Two-sided bounds on the π ionization energies of porphine

Porphine, C₂₀H₁₄N₄, has the SMILES c1cc2cc3ccc(cc4ccc(cc5ccc(cc1n2)[nH]5)n4)[nH]3, whose order numbers its heavy atoms. It is held planar, with these (y, z) in Å and their images under y → −y and z → −z: C1 (−0.68, −4.26), C3 (1.09, −2.86), C4 (2.42, −2.44), C5 (2.90, −1.13), C6 (4.26, −0.69), N21 (0, −2.03), N22 (−2.12, 0). Hydrogens lie on the outer bisectors, with C–H = 1.09 Å and N–H = 1.01 Å. Ĥ is the Coulomb Hamiltonian of 26 π electrons (136 more are frozen) in 15 orbitals: π₁² π₂² π₃² π₄² π₅² π₆² π₇² π₈² π₉² π₁₀² π₁₁² π₁₂² π₁₃² of Hartree–Fock (RHF) in 6-31G, and the lowest 2 of the 11 virtual π combinations closest to the STO-3G space. Its rounded integrals define a finite-basis problem, not the continuum one. Energies are in eV, with totals counted from E(RHF) = −982.850 Eh. The Fock levels are π₁ −16.16 (16% each on N22 and N24), π₂ −15.98 (19% each on N22 and N24), π₃ −14.91 (12% each on N21 and N23), π₄ −14.43 (11% each on N21 and N23), π₅ −11.99, π₆ −10.37, π₇ −10.15, π₈ −10.14 (19% each on N22 and N24), π₉ −10.04, π₁₀ −9.18, π₁₁ −8.99 (19% each on N21 and N23), π₁₂ −6.42, π₁₃ −6.30, π₁₄ 1.81 and π₁₅ 1.84. Percentages are uncertified weights of orbitals on atoms and, below, of vectors in excitations i → a of the RHF determinant (only the largest are listed).

ψ is the lowest of 1094 ¹Ag states (in D₂h). Bound the vertical ionization energies I₁ ≤ I₂ ≤ …, counted within each symmetry, to ²Au, ²B₃u and ²B₂g states of C₂₀H₁₄N₄⁺ in the same orbitals, with trial spaces of up to n + 1 holes and n particles (1h, 2h1p, …) and sharp floors under higher levels. Bounds are rounded outwards. Widths are taken from the printed bounds; other table entries, intermediate steps and diagnostics use unrounded values.

As exceptions, the intervals for I + ε and comparisons between bounds come from the printed numbers. In the tables, the Ritz value θ₁ is an upper bound, and so is rounded up.

A converged Temple bound fixes ψ's energy at −0.9657. Counted from there, Ritz values θ_j are upper bounds on I_j. Let W be the Gram matrix of their residuals, with W₁₁ = σ₁². Let β_m be level m + 1, rounded down after an untimed diagonalization and proved by a Cholesky factorization, so that I_(m+1) ≥ β_m. If θ_m < β_m, the eigenvalues of the m×m matrix θ_j δ_jk − W_jk/√((β_m − θ_j)(β_m − θ_k)) are lower bounds on I₁ to I_m (Lehmann; Temple for m = 1).

²Au has 6788 states, beginning with 92% π₁₃ hole, 78% π₅ hole, 66% π₁₁ π₁₂ → π₁₅ and 51% π₁₁ π₁₂ → π₁₅, and β₁ = 10.63, β₂ = 12.05 and β₃ = 12.27. The bare π₁₃ hole has θ = 6.301 + 0.966, and 39% of its variance is from 2h1p terms; its largest part is 13% π₁₂ π₁₃² → π₁₄ π₁₅. At 3h2p, θ₁ = 6.087, θ₂ = 10.774, W₁₁ = 1.418, W₂₂ = 2.953 and |W₁₂| = 0.005477. Temple gives I₁ ≥ 6.087 − 1.418/(10.63 − 6.087) ≈ 5.77. For m = 2 the diagonal is 6.087 − 1.418/5.963 = 5.85 and 10.774 − 2.953/1.276 = 8.46, and the coupling 0.005477/√(5.963×1.276) = 0.00199, so I₁ ≥ 5.84 and I₂ ≥ 8.45.
space | size | ms | θ₁ | σ₁ | I₁ ≥ (m = 1) | I₁ ≥ (m = 2) | I₁ ≥ (m = 3) | I₂ without β₁
1h | 2 | 58 | 7.27 | 4.58 | 1.02 | – | – | ≤ 12.96
2h1p | 86 | 86 | 6.73 | 3.67 | 3.28 | −16.35 | – | [4.19, 11.51]
3h2p | 877 | 150 | 6.09 | 1.19 | 5.77 | 5.84 | – | [8.45, 10.78]
4h3p | 3551 | 4100 | 6.046 | 0.519 | 5.986 | 6.000 | 6.001 | [10.36, 10.66]
At 4h3p, m = 3 is 1.3 times as tight as Temple. At 2h1p, m = 2 is 6.7 times looser than Temple.

²B₃u has 6848 states, beginning with 91% π₁₂ hole, 85% π₁₀ hole, 85% π₇ hole and 76% π₁₁ π₁₃ → π₁₅, and β₁ = 8.29, β₂ = 9.22 and β₃ = 12.08. The bare π₁₂ hole has θ = 6.420 + 0.966, and 43% of its variance is from 2h1p terms; its largest part is 12% π₁₂² π₁₃ → π₁₄ π₁₅. At 3h2p, Temple gives I₁ ≥ 6.128 − 1.230²/(8.29 − 6.128) ≈ 5.42.
space | size | ms | θ₁ | σ₁ | I₁ ≥ (m = 1) | I₁ ≥ (m = 2) | I₁ ≥ (m = 3) | I₂ without β₁ | I₃ without β₂
1h | 5 | 90 | 7.39 | 4.66 | −16.61 | – | −17.60 | [−3.86, 10.15] | [2.77, 11.12]
2h1p | 89 | 94 | 6.77 | 3.69 | −2.19 | −233 | 2.29 | [3.81, 9.16] | [4.22, 10.09]
3h2p | 894 | 160 | 6.13 | 1.23 | 5.42 | 5.23 | 5.87 | [7.70, 8.41] | [8.37, 9.33]
4h3p | 3568 | 4400 | 6.084 | 0.521 | 5.960 | 5.996 | 6.038 | [8.19, 8.32] | [9.08, 9.24]
At 3h2p, m = 3 is 2.7 times as tight as Temple.

²B₂g has 6832 states, beginning with 82% π₁₁ hole, 69% π₆ hole, 36% π₁₂² → π₁₄ and 68% π₁₂ π₁₃ → π₁₅, and β₁ = 9.05, β₂ = 10.22 and β₃ = 10.29. The bare π₁₁ hole has θ = 8.994 + 0.966, and 37% of its variance is from 2h1p terms; its largest part is 20% π₁₁ π₁₂ π₁₃ → π₁₄ π₁₅. At 3h2p, Temple gives I₁ ≥ 8.143 − 1.592²/(9.05 − 8.143) ≈ 5.34.
space | size | ms | θ₁ | σ₁ | I₁ ≥ (m = 1) | I₁ ≥ (m = 2) | I₁ ≥ (m = 3) | I₂ without β₁
1h | 3 | 92 | 9.97 | 5.23 | – | – | – | ≤ 11.34
2h1p | 88 | 94 | 8.89 | 3.91 | −83.11 | −30.14 | – | [−2.55, 9.86]
3h2p | 889 | 160 | 8.15 | 1.59 | 5.34 | 6.82 | – | [6.98, 9.15]
4h3p | 3584 | 4300 | 8.06 | 0.641 | 7.64 | 7.86 | 6.92 | [8.76, 9.07]
At 3h2p, m = 2 is 2.1 times as tight as Temple. At 4h3p, m = 3 is 2.7 times looser than Temple.

The best bounds, including those from β, compare with Koopmans' theorem (ε is the Fock level, as rounded) as follows, for the distinct tabulated levels enclosed to within 2 eV:
state | largest part | I | width/I | Koopmans' −ε | I + ε
1 ²Au | 92% π₁₃ hole | [6.001, 6.046] | 0.75% | 6.30 | [−0.299, −0.254]
1 ²B₃u | 91% π₁₂ hole | [6.038, 6.084] | 0.76% | 6.42 | [−0.382, −0.336]
1 ²B₂g | 82% π₁₁ hole | [7.86, 8.06] | 2.5% | 8.99 | [−1.13, −0.93]
2 ²B₃u | 85% π₁₀ hole | [8.29, 8.32] | 0.36% | 9.18 | [−0.89, −0.86]
2 ²B₂g | 69% π₆ hole | [9.05, 9.07] | 0.22% | 10.37 | [−1.32, −1.30]
3 ²B₃u | 85% π₇ hole | [9.22, 9.24] | 0.22% | 10.15 | [−0.93, −0.91]
2 ²Au | 78% π₅ hole | [10.63, 10.66] | 0.28% | 11.99 | [−1.36, −1.33]

So 2 ²B₂g lies at least 0.15 eV below 3 ²B₃u, against Koopmans' order. The order of 1 ²Au and 1 ²B₃u is not decided.